Lower bounds from spin-reflection positivity for a 12-site piece of the triangular lattice in the attractive Hubbard model

The sites, with one orbital each, lie on a triangular grid:

 1   2   3   4
   5   6       7   8
         9  10  11  12

The 18 nearest-neighbour bonds are 1–2–3–4, 5–6, 7–8, 9–10–11–12, 1–5, 2–5, 2–6, 3–6, 4–7, 6–9, 7–10, 7–11, 8–11 and 8–12. The Hamiltonian is H = −t Σ hᵢⱼ + U Σ nᵢ↑nᵢ↓, where hᵢⱼ = Σσ (c†ᵢσ cⱼσ + h.c.) hops along a bond. Here t = 1 and U = −6, so energies are in units of t.

E(N) is the lowest energy of this finite lattice model with N electrons. We certify E(10) and its even neighbours.

Bounds are rounded outwards (lower ones down, upper ones up), unless marked ≈. Differences and percentages come from the printed numbers.

Every multiplet of 10 electrons has a state with five of each spin. Its amplitudes form a 792×792 matrix W, indexed by the up and down occupations a and b. H acts as L(W) = TW + WT + D∘W, where T is the one-body operator for five spinless fermions, ∘ multiplies entries and D(a, b) = −6a·b. So D is minus a Gram matrix.

Replacing a Hermitian W by |W| can't raise that term and changes no other, so some lowest state has W₀ ⪰ 0 (Lieb). If W ≻ 0 and L(W) ⪰ eW, then E(10) tr(W₀W) = tr(W₀L(W)) ≥ e tr(W₀W). This matrix form of Barta's bound needs only 792×792 factorizations for 627,264 amplitudes. The one-electron levels are −3.182, −2.941, −1.247, −1.077, −0.553, 0.445, 0.594, 0.867, 1.484, 1.588, 1.802 and 2.220. W = 1 has L(W) = 2T − 30, so the lowest five give e ≈ 2×(−9.000) − 30 = −48.000. The best determinant found gives −35.14170 and a converged Lanczos vector −36.94864. Errors below are measured from the latter, as shares of the correlation energy between the two, 1.80694.

The matrix exp(−βT) is a number-projected BCS state, and multiplying its entries by exp(−gD), a Gutzwiller factor, keeps it positive. With tr W² = 1 and δ = 10⁻⁷ added to the diagonal, the largest e and the Rayleigh quotient bracket E(10) (a dash is below −100):

β | g = 0 | g = 0.05 | g = 0.1 | g = 0.2 | g = 0.3
0.15 | [−41.8, −34.3] | [−43.1, −33.5] | [−44.1, −32.7] | [−45.7, −31.6] | [−46.7, −30.9]
0.3 | [−41.1, −35.95] | [−39.7, −35.5] | [−41.2, −34.7] | [−43.7, −33.0] | [−45.4, −31.7]
0.4 | [−60, −35.97] | [−38.3, −36.10] | [−39.8, −35.5] | [−42.6, −33.7] | [−44.7, −32.2]
0.7 | [–, −34.5] | [−55, −36.14] | [−38.2, −36.55] | [−40.4, −35.2] | [−43.1, −33.3]
1.5 | [–, −31.8] | [−85, −34.6] | [−50, −36.18] | [−41.4, −36.25] | [−42.1, −34.4]
3 | [–, −30.9] | [−100, −33.7] | [−62, −35.5] | [−50, −36.11] | [−48, −34.5]

The best lower bound here, at β = 0.7 and g = 0.1, errs by 69%, and the best upper bound, at the same point, by 22%. Lanczos vectors grown from W = 1 needn't be positive, so δ is tuned for their lower bounds.

steps | least eigenvalue of W | δ | E(10) ≥ | error | E(10) ≤ | error
4 | −0.01 | 0.03 | −39.77 | 156% | −35.985 | 53%
8 | −0.01 | 0.1 | −40.40 | 191% | −36.735 | 12%
12 | −0.006 | 0.03 | −41.69 | 262% | −36.919 | 1.6%
16 | −3×10⁻⁴ | 0.001 | −38.71 | 97% | −36.9455 | 0.17%
24 | −2×10⁻⁵ | 10⁻⁴ | −37.96 | 56% | −36.94858 | 0.0033%
32 | −3×10⁻⁶ | 3×10⁻⁵ | −37.11 | 8.9% | −36.94863 | 0.00055%

After 106 Lanczos steps, W's eigenvalues begin 0.540, 0.341, 0.225, 0.223 and 0.199. With δ = 10⁻⁹ it proves −36.94865 ≤ E(10) ≤ −36.94864, in 7.7 s. Other sectors go the same way.

N | size of W | free electrons | E(N) ≥ | E(N) ≤ | E(N) − E(N − 2)
4 | 66 | −12.246 | −17.1275 | −17.1273 | –
6 | 220 | −14.740 | −23.9459 | −23.9458 | [−6.8186, −6.8183]
8 | 495 | −16.894 | −30.6503 | −30.6502 | [−6.7045, −6.7043]
10 | 792 | −18.000 | −36.9487 | −36.9486 | [−6.2985, −6.2983]
12 | 924 | −17.110 | −42.6808 | −42.6807 | [−5.7322, −5.7320]
14 | 792 | −15.922 | −48.1115 | −48.1114 | [−5.4308, −5.4306]

So at N = 10 the next pair costs 0.5661 to 0.5665 more than the last, against 1.996 for free electrons.